Ground-state bootstrap of a circuit of five Josephson junctions on three islands

Superconducting islands 1, 2 and 3 and the ground, 0, are joined by the junctions 1–0, 1–2, 1–3 (flux phase π), 2–0 and 3–0. A junction of the default area, 1, has capacitance C and Josephson energy 4, in units of e²/2C. A further capacitance C joins each of 1–2 and 2–3. H = 4nᵀc⁻¹n + V, where c is the capacitance matrix in units of C, nⱼ = −i ∂/∂φⱼ counts Cooper pairs, with no cut-off, and
  V = −4 cos φ₁ − 4 cos φ₂ − 4 cos φ₃ + 4 cos(φ₁ − φ₃) − 4 cos(φ₁ − φ₂).
Bound the ground energy E₀ on both sides.

Bounds, including derived ones, are rounded outwards (lower ones down, upper ones up). Gaps and growth factors come from the printed numbers.

Here c = [4, −2, −1; −2, 4, −1; −1, −1, 3], so the charging energy is (11n₁² + 14n₁n₂ + 12n₁n₃ + 11n₂² + 12n₂n₃ + 12n₃²)/6. The ground state is invariant under (φ₁, φ₂, φ₃) → (−φ₁, −φ₂, −φ₃). For an angle θ, write i[H, θ] = 2κm with [θ, m] = i, and V′ = i[m, V]. The stationarity of m sin tθ is the recursion 2κt⟨m cos tθ m⟩ = ⟨V′ sin tθ⟩ − ½κt³⟨cos tθ⟩. For instance, at t = 1:
  θ = φ₁: κ = 11/6, m = (11n₁ + 7n₂ + 6n₃)/11, V′ = (44 sin φ₁ + 28 sin φ₂ + 24 sin φ₃ − 20 sin(φ₁ − φ₃) + 16 sin(φ₁ − φ₂))/11
    ⟨m cos θ m⟩ = (264 − 121⟨cos φ₁⟩ + 96⟨cos φ₂⟩ − 120⟨cos φ₃⟩ − 264⟨cos 2φ₁⟩ − 168⟨cos(φ₁ + φ₂)⟩ − 144⟨cos(φ₁ + φ₃)⟩ + 144⟨cos(φ₁ − φ₃)⟩ + 168⟨cos(φ₁ − φ₂)⟩ + 120⟨cos(2φ₁ − φ₃)⟩ − 96⟨cos(2φ₁ − φ₂)⟩)/484
  θ = φ₁ − φ₃: κ = 11/6, m = (5n₁ + n₂ − 6n₃)/11, V′ = (20 sin φ₁ + 4 sin φ₂ − 24 sin φ₃ − 44 sin(φ₁ − φ₃) + 16 sin(φ₁ − φ₂))/11
    ⟨m cos θ m⟩ = (−264 + 144⟨cos φ₁⟩ + 120⟨cos φ₃⟩ − 121⟨cos(φ₁ − φ₃)⟩ + 96⟨cos(φ₂ − φ₃)⟩ − 120⟨cos(2φ₁ − φ₃)⟩ − 24⟨cos(φ₁ + φ₂ − φ₃)⟩ − 144⟨cos(φ₁ − 2φ₃)⟩ + 24⟨cos(φ₁ − φ₂ − φ₃)⟩ + 264⟨cos(2φ₁ − 2φ₃)⟩ − 96⟨cos(2φ₁ − φ₂ − φ₃)⟩)/484

For a real periodic F, H is the local energy ε = (H exp F)/exp F plus a positive form in the operators ∂ⱼ − ∂ⱼF. Take
  F = 0.7 cos φ₁ + 0.7 cos φ₂ + 0.6 cos φ₃ − 0.8 cos(φ₁ − φ₃) + cos(φ₁ − φ₂)
  ∂₁F = −0.7 sin φ₁ + 0.8 sin(φ₁ − φ₃) − sin(φ₁ − φ₂)
  ∂₂F = −0.7 sin φ₂ + sin(φ₁ − φ₂)
  ∂₃F = −0.6 sin φ₃ − 0.8 sin(φ₁ − φ₃)
  ε = (−3014 − 3244 cos φ₁ − 3820 cos φ₂ − 2800 cos φ₃ + 539 cos 2φ₁ + 686 cos(φ₁ + φ₂) + 504 cos(φ₁ + φ₃) + 2536 cos(φ₁ − φ₃) − 3886 cos(φ₁ − φ₂) + 539 cos 2φ₂ + 504 cos(φ₂ + φ₃) + 136 cos(φ₂ − φ₃) + 432 cos 2φ₃ − 560 cos(2φ₁ − φ₃) + 560 cos(2φ₁ − φ₂) − 112 cos(φ₁ + φ₂ − φ₃) − 576 cos(φ₁ − 2φ₃) + 112 cos(φ₁ − φ₂ − φ₃) + 560 cos(φ₁ − 2φ₂) + 704 cos(2φ₁ − 2φ₃) − 640 cos(2φ₁ − φ₂ − φ₃) + 800 cos(2φ₁ − 2φ₂))/1200
A sum of squares proves ε ≥ −9.26, so E₀ ≥ −9.26.

At level L, an operator O combines products of up to L of V's exponentials, and of up to L − 1 with one nⱼ. Every state has ⟨O†O⟩ ≥ 0, and the ground state is stationary and has ⟨O†[H, O]⟩ ≥ 0 too. The least and greatest ⟨H⟩ that they allow bound E₀, by exactly checked semidefinite duals. The gap is from the lower bound to the best trial energy, relative to the zero-point energy, E₀ − min V ≈ 4.93.

L | operators | lower, from ⟨O†O⟩ alone | lower | upper | gap | seconds
1 | 14 | −9.18 | −8.90 | none | 0.10 | 0.1
2 | 78 | −8.431 | −8.4011 | −6.88 | 0.0020 | 16

Trial states give E₀ ≤ −7.10 (a product state) and E₀ ≤ −8.3914 (all |nⱼ| ≤ 9). With constraints left out at level 2:

restriction | lower | distance from the best trial energy grows by
no exponential multiplies an nⱼ | −8.478 | ×8.9
no new operator uses φ₁ − φ₂ | −8.417 | ×2.6
no new operator uses φ₃ | −8.430 | ×4.0

The constraints bound other means too. The last two columns are uncertified.

mean of | certified at level 2, with ⟨H⟩ ≤ the trial energy | an optimum of ⟨O†O⟩ ≥ 0 at level 1 | product state
cos φ₁ | [0.689, 0.707] | 0.65 | 0.76
cos(φ₁ − φ₂) | [0.7992, 0.8072] | 0.79 | 0.65
cos(φ₁ − φ₃) | [−0.25, −0.13] | −0.28 | 0.16
cos φ₂ | [0.7670, 0.7770] | 0.76 | 0.81

O = −0.2 sin φ₁ − 0.4 sin φ₂ + 0.8 sin φ₃ − sin(φ₁ − φ₃) − 0.6 sin(φ₁ − φ₂) has zero mean, ⟨O[H, O]⟩ ≤ 2.328 and ⟨O²⟩ ≥ 2.297, so E₁ − E₀ ≤ 1.014 (diagonalization gives 0.786). With a flux phase of 0 on junction 1–3 instead, level 2 and a trial state put E₀ in [−13.1668, −13.1622], lower by at least 4.76. The harmonic approximation min V + ½Σω, with min V ≈ −13.321 and ω ≈ 2.56, 3.98, 4.80, gives −7.651, which is provably too high.